Casimir bounds for spins 3/2 on a pair of butterflies sharing a body site

All 7 sites have spin s = 3/2. H = Σ J Sᵢ·Sⱼ over 10 bonds:
J = 4 on 1–4, 1–5, 2–4, 2–5
J = 2 on 2–6, 2–7, 3–6, 3–7
J = 1 on 1–2
J = −1 on 2–3
Bound E₀, the lowest of its 16,384 energies, by splitting H into solvable pieces.

Bounds are rounded outwards (lower ones down, upper ones up). Gaps, the slack and its shares come from the printed numbers.

If H is a sum of pieces, E₀ is at least the sum of their lowest eigenvalues. S(A) sums the spins on the sites A, so S(A)² = Σ s(s+1) + 2Σ Sᵢ·Sⱼ. Two such spins of sizes a and b, coupled to c (written a ⊗ b → c), have S(A)·S(B) = [c(c+1) − a(a+1) − b(b+1)]/2. Images are under the 4 symmetries generated by (6 7) and (4 5).

Minimizing each bond, E₀ ≥ −(3/2)×(3/2 + 1) − 4×4×(3/2)×(3/2 + 1) − (3/2)×(3/2) − 4×2×(3/2)×(3/2 + 1) = −96. That would need S₂·S(1,4,5,6,7) = −5×3.75 = −18.75, below its minimum −12.75.

A star is a site with some of its neighbours. A linear program shares the couplings among stars:
  S₁·S(2,4,5) ≥ −(3/2)×(9/2 + 1) = −8.25
  2 S₂·S(4,5,6) ≥ −2×(3/2)×(9/2 + 1) = −16.5; likewise S₂·S(4,5,7)
  3 S₁·S(4,5) ≥ −3×(3/2)×(3 + 1) = −18
  2 S₃·S(6,7) ≥ −2×(3/2)×(3 + 1) = −12
  −S₂·S₃ ≥ −(3/2)×(3/2) = −2.25
Pairs in several pieces get their full J: 3 + 1 = 4 on 1–4; 2×2 = 4 on 2–4 (and pairs equivalent by symmetry). So E₀ ≥ −8.25 − 2×16.5 − 18 − 12 − 2.25 = −73.5. No weights do better: ⟨Sᵢ·Sⱼ⟩ = −2.25 on 1–2, 2–6, 2–7; −3 on 1–4, 1–5, 2–4, 2–5, 3–6, 3–7; 2.25 on 2–3 obeys all such inequalities at this energy. But it makes S(1,2,4)² = 11.25 + 2×(−2.25 − 2×3) = −5.25, below its minimum 0.75.

Adding triangles:
  2 S₂·S(4,5,6,7) ≥ −2×(3/2)×(6 + 1) = −21
  3.5 S₁·S(4,5) ≥ −3.5×(3/2)×(3 + 1) = −21
  0.25 S(1,2,4)² ≥ 0.25×(1/2)×(3/2) = 0.1875; likewise S(1,2,5)²
  1.5 S₂·S(4,5) ≥ −1.5×(3/2)×(3 + 1) = −9
  2 S₃·S(6,7) ≥ −2×(3/2)×(3 + 1) = −12
  −S₂·S₃ ≥ −(3/2)×(3/2) = −2.25
Pairs in several pieces get their full J: 2×0.5 = 1 on 1–2; 3.5 + 0.5 = 4 on 1–4; 2 + 1.5 + 0.5 = 4 on 2–4 (and pairs equivalent by symmetry). Subtract the squares' s(s+1) terms, 1.5×3.75 = 5.625. So E₀ ≥ −21 − 21 + 2×0.1875 − 9 − 12 − 2.25 − 5.625 = −70.5. Bicliques such as S(1,2)·S(4,5) gain nothing.

S(A)², S(B)² and S(A)·S(B) commute, so mixed pieces are solvable too, bonded or not:
  2 S₂·S(4,5,6,7) ≥ −2×(3/2)×(6 + 1) = −21
  2 S₁·S(4,5) ≥ −2×(3/2)×(3 + 1) = −12
  2 S₃·S(6,7) ≥ −2×(3/2)×(3 + 1) = −12
  2 S₄·S(1,2) + 0.25 S(1,2)² is least at 3/2 ⊗ 3 → 3/2: 2×(−6) + 0.25×12 = −9 [2 images]
  −S₂·S₃ ≥ −(3/2)×(3/2) = −2.25
Pairs in several pieces get their full J: 2×0.5 = 1 on 1–2; 2×2 = 4 on 1–4, 2–4 (and pairs equivalent by symmetry). Subtract the squares' s(s+1) terms, 1×3.75 = 3.75. So E₀ ≥ −21 − 12 − 12 − 2×9 − 2.25 − 3.75 = −69.

Any state's mean energy bounds E₀ from above. A collinear state with 4, 5, 6, 7 down frustrates 1–2 and gives −4×9 − 4×4.5 − 2.25 + 2.25 = −54. In a coupled state Sᵢ acts as gᵢS(A) (projection theorem), with g = 1 at first. Joining A to B adds the energy K times the product S(A)·S(B), where K = Σ J gᵢgⱼ over the bonds between them:
  Align S(4,5) to 3: g = 1/2.
  Align S(6,7) to 3: g = 1/2.
  S₃ with S(6,7), 3/2 ⊗ 3 → 3/2: product (3.75 − 3.75 − 12)/2 = −6, K = 2×2×(1/2) = 2, energy −12; g scales by (3.75 − 6)/3.75 = −3/5 and 8/5.
  S₁ with S(4,5), 3/2 ⊗ 3 → 3/2: product (3.75 − 3.75 − 12)/2 = −6, K = 2×4×(1/2) = 4, energy −24; g scales by (3.75 − 6)/3.75 = −3/5 and 8/5.
  S(1,4,5) with S(3,6,7), 3/2 ⊗ 3/2 → 3: product (12 − 3.75 − 3.75)/2 = 2.25, K = 0, energy 0; g scales by 1/2 and 1/2.
  S(1,3…7) with S₂, 3 ⊗ 3/2 → 3/2: product (3.75 − 12 − 3.75)/2 = −6, K = 1×(−3/10) − 1×(−3/10) + 2×4×(2/5) + 2×2×(2/5) = 4.8, energy −28.8.
So E₀ ≤ −12 − 24 − 28.8 = −64.8, with S = 3/2.

method | certified E₀ | relative gap to −66.235
10 bonds | ≥ −96.000 | 45%
+ 69 stars | ≥ −73.500 | 11%
+ 4 triangles | ≥ −70.500 | 6.4%
+ 2 bicliques | ≥ −70.500 | 6.4%
6 pieces as above | ≥ −69.000 | 4.2%
SDP, ⟨O†O⟩ ≥ 0 for O linear in the spins (12 moments, <0.1 s) | ≥ −90.001 | 36%
SDP, O quadratic (111 moments, <0.1 s) | ≥ −66.330 | 0.14%
collinear | ≤ −54.000 | 18%
coupled | ≤ −64.800 | 2.2%
diagonalization (blocks ≤ 426, 0.1 s) | −66.236 to −66.235 | 0

Uncertified ⟨Sᵢ·Sⱼ⟩, averaged over images, in the ground state (coupled state in brackets): 2.14 (1.80) on 1–2, −2.96 (−3.00) on 1–4, 2.04 (1.80) on 2–3, −2.68 (−2.40) on 2–4, −2.38 (−2.40) on 2–6, −2.93 (−3.00) on 3–6. The last split's slack, −66.235 + 69 = 2.765, divides among its pieces by how far their means in that state (from unrounded correlations) exceed their minima:
piece | mean | minimum | share with images
2 S₄·S(1,2) + 0.25 S(1,2)² | −8.335 | −9 | 48%
2 S₂·S(4,5,6,7) | −20.22 | −21 | 28%
2 S₃·S(6,7) | −11.70 | −12 | 11%
−S₂·S₃ | −2.04 | −2.25 | 8%
2 S₁·S(4,5) | −11.85 | −12 | 5%

Diagonalization finds S = 3/2 for the ground state. It puts other total spins, led by 5/2, above −61.881, so at least 4.354 higher.